Order of two Bloch levels at Γ in an orthorhombic lattice with space group Pnma

A particle in the infinite continuum has H = −∇² + V, with

V = −0.6 C₁ − 0.8 C₂ + C₃
C₁ = sin y sin z
C₂ = sin x sin y cos z
C₃ = sin 2x sin y

The coordinates are the phases bᵢ·r of the cell's reciprocal basis, so ∇² = ∂x² + 0.75∂y² + 1.25∂z², with energies in units of ħ²b₁²/2m. Reciprocal vectors G = (h, j, l) have integer entries, and |G|² = h² + 0.75j² + 1.25l².

At Bloch vector k = (0, 0, 0), sector A is even under (x, y, z) → (x + π, y, −z + π), and odd under (−x + π, y + π, z + π) and (x, −y + π, z). Sector B is even under (x + π, −y + π, −z + π), and odd under (−x + π, y + π, z + π) and (−x, y + π, −z). Bound their lowest levels, E_A and E_B, and Δ = E_B − E_A.

Bounds are rounded outwards (lower ones down, upper ones up). Percentages, and bounds on Δ for this V, come from the printed numbers.

Term by term V ≥ −(0.6×1 + 0.8×1 + 1×1) = −2.4, and subdividing the cell proves V ≥ v = −1.85.

Sector A has symmetrized waves of kinetic energy 0.75, 3, 4.25, …, of which 13 are needed.

function | kinetic energy t | mean square
f₁ = cos y | 0.75 | 1/2
f₂ = cos x cos y cos z | 3 | 1/8
f₃ = sin 2y sin z | 4.25 | 1/4
f₄ = sin x sin 2y cos z | 5.25 | 1/8
f₅ = sin 2x cos y sin z | 6 | 1/8
f₆ = cos 3y | 6.75 | 1/2
f₇ = sin 2x sin 2y | 7 | 1/4
f₈ = cos x cos 3y cos z | 9 | 1/8
f₉ = cos 3x cos y cos z | 11 | 1/8
f₁₀ = sin 2x cos 3y sin z | 12 | 1/8
f₁₁ = cos 4x cos y | 16.75 | 1/4
f₁₂ = cos 3x cos 3y cos z | 17 | 1/8
f₁₃ = cos 4x cos 3y | 22.75 | 1/4

C₁f₁ = (1/2) f₃
C₂f₁ = (1/2) f₄
C₃f₁ = (1/2) f₇
Vf₁ = −0.3 f₃ − 0.4 f₄ + 0.5 f₇
C₁f₇ = (1/2) f₅ − (1/2) f₁₀
C₂f₇ = (1/4) f₂ − (1/4) f₈ − (1/4) f₉ + (1/4) f₁₂
C₃f₇ = (1/4) f₁ − (1/4) f₆ − (1/4) f₁₁ + (1/4) f₁₃
Vf₇ = 0.25 f₁ − 0.2 f₂ − 0.3 f₅ − 0.25 f₆ + 0.2 f₈ + 0.2 f₉ + 0.3 f₁₀ − 0.25 f₁₁ − 0.2 f₁₂ + 0.25 f₁₃

So f₁ has energy θ = 0.75, and squared couplings (after normalization) w₃ = 0.3²/2 = 0.045, w₄ = 0.4²/4 = 0.04 and w₇ = 0.5²/2 = 0.125. Orthogonal to f₁ and f₇, H ≥ t + v ≥ 3 − 1.85 = 1.15. So E = 0.6887 is a lower bound if the Schur complement of H − E on f₁ and f₇ is nonnegative. Each other function lowers that by at most the product of its couplings over t + v − E, which leaves 1/2 × [[a, b], [b, c]], with
a = 0.0613 − 0.045/1.7113 − 0.04/2.7113 ≥ 0.02025
c = 3.15565 − 0.01/0.4613 − 0.0225/3.4613 − 0.0625/4.2113 − 0.01/6.4613 − 0.01/8.4613 − 0.0225/9.4613 − 0.03125/14.2113 − 0.01/14.4613 − 0.03125/20.2113 ≥ 3.10308
b = 0.25
As a > 0 and ac ≥ b², E_A ≥ 0.6887. From above, f₁ + u f₇ has energy (0.75 + 0.5 u + 3.5 u²)/(1 + 0.5 u²), and u = −0.08 gives E_A ≤ 0.7301.

Sector B starts at t = 0.75, 1.25, 2.25, …, of which ten are needed.

function | t | mean square
g₁ = sin y | 0.75 | 1/2
g₂ = sin z | 1.25 | 1/2
g₃ = sin x cos z | 2.25 | 1/4
g₄ = sin 2x | 4 | 1/2
g₅ = cos 2y sin z | 4.25 | 1/4
g₆ = sin x cos 2y cos z | 5.25 | 1/8
g₇ = sin y cos 2z | 5.75 | 1/4
g₈ = sin 2x sin y sin z | 6 | 1/8
g₉ = sin x sin y sin 2z | 6.75 | 1/8
g₁₀ = sin 2x cos 2y | 7 | 1/4

C₁g₁ = (1/2) g₂ − (1/2) g₅
C₂g₁ = (1/2) g₃ − (1/2) g₆
C₃g₁ = (1/2) g₄ − (1/2) g₁₀
Vg₁ = −0.3 g₂ − 0.4 g₃ + 0.5 g₄ + 0.3 g₅ + 0.4 g₆ − 0.5 g₁₀
C₁g₂ = (1/2) g₁ − (1/2) g₇
C₂g₂ = (1/2) g₉
C₃g₂ = g₈
Vg₂ = −0.3 g₁ + 0.3 g₇ + g₈ − 0.4 g₉

Here θ = 0.75, and w₂ = 0.3² = 0.09, w₃ = 0.4²/2 = 0.08, w₄ = 0.5² = 0.25, w₅ = 0.3²/2 = 0.045, w₆ = 0.4²/4 = 0.04 and w₁₀ = 0.5²/2 = 0.125. Keeping g₁ and g₂, with E = 0.15 below 2.25 − 1.85:
a = 0.6 − 0.08/0.25 − 0.25/2 − 0.045/2.25 − 0.04/3.25 − 0.125/5 ≥ 0.097
c = 1.1 − 0.045/3.75 − 0.25/4 − 0.04/4.75 ≥ 1.017
b = −0.3
As a > 0 and ac ≥ b², E_B ≥ 0.15. From above, g₁ + u g₂ has energy (0.75 − 0.6 u + 1.25 u²)/(1 + u²), and u = 0.47 gives E_B ≤ 0.61.

So far −0.5801 ≤ Δ ≤ −0.0787, which already puts B lower. Now let P project on a sector's n functions of least kinetic energy, listed above or not. Ritz's upper bound ignores the rest. Schur's lower bound keeps the couplings to them, but lowers V to −1.85 among them. Aronszajn's lowers W = V + 1.85 ≥ 0 to WP(PWP)⁻¹PW, and also bounds the second level, which Temple's inequality needs.

sector | n | Ritz (upper) | Schur | Aronszajn | Temple | (upper − best lower)/splitting | time
A | 1 | 0.750 | 0.681 | 0.683 | 0.224 | 27% | 4 ms
A | 3 | 0.738 | 0.693 | 0.695 | 0.659 | 17% | 4 ms
A | 7 | 0.729 | 0.699 | 0.700 | 0.670 | 12% | 4 ms
A | 16 | 0.70783 | 0.70762 | 0.70763 | 0.70684 | 0.080% | 4 ms
A | 36 | 0.707667 | 0.707655 | 0.707655 | 0.707570 | 0.0048% | 5 ms
A | 80 | 0.70765641 | 0.70765639 | 0.70765639 | 0.70765623 | 8.0×10⁻⁶% | 11 ms
B | 1 | 0.75 | −0.68 | −0.62 | no bound | 549% | 4 ms
B | 3 | 0.58 | 0.38 | 0.40 | −0.25 | 72% | 3 ms
B | 7 | 0.498 | 0.441 | 0.446 | 0.206 | 21% | 4 ms
B | 16 | 0.4595 | 0.4576 | 0.4577 | 0.4391 | 0.72% | 5 ms
B | 36 | 0.45827 | 0.45793 | 0.45793 | 0.45252 | 0.14% | 7 ms
B | 80 | 0.4579662 | 0.4579648 | 0.4579648 | 0.4579274 | 0.00056% | 14 ms

Hence −0.24969161 ≤ Δ ≤ −0.24969019, and B is lower. Among all the levels at this k (uncertified), E_B is band 2.

First-order perturbation theory gives Δ = 0, missing the splitting. Second order gives 0.75 − 0.045/3.5 − 0.04/4.5 − 0.125/6.25 ≈ 0.70825 for A, which is provably too high, by about 0.24% of |Δ|. For B it gives 0.75 − 0.09/0.5 − 0.08/1.5 − 0.25/3.25 − 0.045/3.5 − 0.04/4.5 − 0.125/6.25 ≈ 0.39800, which is provably too low, by about 24% of |Δ|.

With λV in place of V, the two unrounded second-order sums predict Δ ≈ −0.3103 λ².

λ | predicted | certified Δ
−1 | −0.310 | [−0.250, −0.249]
0.25 | −0.0194 | [−0.0190, −0.0189]
0.5 | −0.0776 | [−0.0721, −0.0720]
1 | −0.310 | [−0.250, −0.249]
2 | −1.24 | [−0.766, −0.765]
4 | −4.96 | [−2.00, −1.99]